Six quantum particles joined as a network of 6 bonds: bounds from springs

Six distinguishable particles of mass 1, except that numbers 5 and 6 have mass 2, move in the two-dimensional continuum at zero total momentum. They are bonded along 13, 14, 15, 23, 24, 46, and H = Σpᵢ²/2mᵢ + Σ_bonds v(r), with ħ = 1. Bound the ground-state energy E for v = −1/√r and v = r.

Bounds are rounded outwards (lower ones down, upper ones up), and the constants in their formulas in the safe direction. Percentages come from the printed numbers.

If the kinetic energy is at least Σap², with each p conjugate to its bond, then E is at least the sum of the lowest levels e(a) of ap² + v. The naive split divides each particle's 1/2m equally among its bonds. Any springs kr²/2 on the bonds give a split that wastes nothing: if their ground state has ⟨r²⟩ = D on a bond, then a = kD²/2 and p = Σₗ⟨rₗ·r⟩pₗ/⟨r²⟩ (optimized Hall–Post). In the tables D, a and e are rounded down in turn, and sums count each bond of a row. For k = 1 the normal modes' z = ω² solve (2z² − 7z + 4)(2z³ − 15z² + 28z − 8) = 0, and are 0.347, 0.719, 2.45, 2.78, 4.71, so Σω = ΣD ≈ 6.84.
bonds | naive a | D | a
13, 24 | 1/6 + 1/4 = 5/12 | 1.163465 | 0.676825
14 | 1/6 + 1/6 = 1/3 | 1.112257 | 0.618557
15, 46 | 1/6 + 1/4 = 5/12 | 1.098483 | 0.603332
23 | 1/4 + 1/4 = 1/2 | 1.202420 | 0.722906

For v = −1/√r, scaling gives e(a) ≥ −0.645655/a^(1/3). The best springs obey k ∝ 1/D^(5/4), solved by iteration (0.04 s) and rounded.
bond | naive e | e at k = 1 | tuned k | D | a | e
13 (×2) | −0.8645 | −0.73538 | 0.85 | 1.25712 | 0.67164 | −0.73727
14 | −0.9312 | −0.75778 | 0.94 | 1.15829 | 0.63056 | −0.75294
15 (×2) | −0.8645 | −0.76410 | 1 | 1.10462 | 0.61009 | −0.76127
23 | −0.8135 | −0.71941 | 0.79 | 1.33575 | 0.70477 | −0.72553
Summing over bonds gives E ≥ −5.2027 (naive), −4.47615 (k = 1) and −4.47555 (tuned k). Parabolas α + 0.113 kr²/2 that touch v lie above it, so envelope theory gives Σα + Σω ≤ −5.4568 + 6.4904 × √0.113, and E ≤ −3.2750. A Gaussian with variances sD has ⟨H⟩ ≤ 1.6226/s − 5.9083/s^(1/4), so E ≤ −4.2945 at s = 1.13. Write it as exp(−ρ²/4s). Any function of this hyperradius ρ sees at most −0.64904∇² − 10.166/√ρ in 10 dimensions, the operator that reproduces those terms, so E ≤ −4.3359. A sum of 50 Gaussians reaches −4.4232 (12 s).
Thus −4.47555 ≤ E ≤ −4.4232. Relative to the best upper bound, the three splits fall short by 18%, 1.2% and 1.2%, and the envelope misses by 26%. Tuning the springs closes 1% of the gap left at k = 1.

For v = r, scaling gives e(a) ≥ 1.73721 a^(1/3). The best springs obey k ∝ 1/√D, solved by iteration (0.05 s) and rounded.
bond | naive e | e at k = 1 | tuned k | D | a | e
13 (×2) | 1.2975 | 1.525262 | 0.96 | 1.186192 | 0.675384 | 1.524178
14 | 1.2045 | 1.480172 | 0.99 | 1.121798 | 0.622923 | 1.483646
15 (×2) | 1.2975 | 1.467926 | 1 | 1.099887 | 0.604875 | 1.469177
23 | 1.3788 | 1.559120 | 0.94 | 1.235737 | 0.717711 | 1.555376
Summing over bonds gives E ≥ 7.7733 (naive), 9.025668 (k = 1) and 9.025732 (tuned k). Parabolas α + 0.941 kr²/2 that touch v lie above it, so envelope theory gives Σα + Σω ≤ 3.2717 + 6.7495 × √0.941, and E ≤ 9.8191. A Gaussian with variances sD has ⟨H⟩ ≤ 1.6874/s + 8.0796 √s, so E ≤ 9.0595 at s = 0.559. Functions of its hyperradius see at most −0.67496∇² + 2.6196 ρ in 10 dimensions, so E ≤ 9.0498. A sum of 50 Gaussians reaches 9.0345 (2.7 s).
Thus 9.025732 ≤ E ≤ 9.0345. Relative to the best upper bound, the three splits fall short by 14%, 0.098% and 0.097%, and the envelope misses by 8.7%. Tuning the springs closes under 1% of the gap left at k = 1.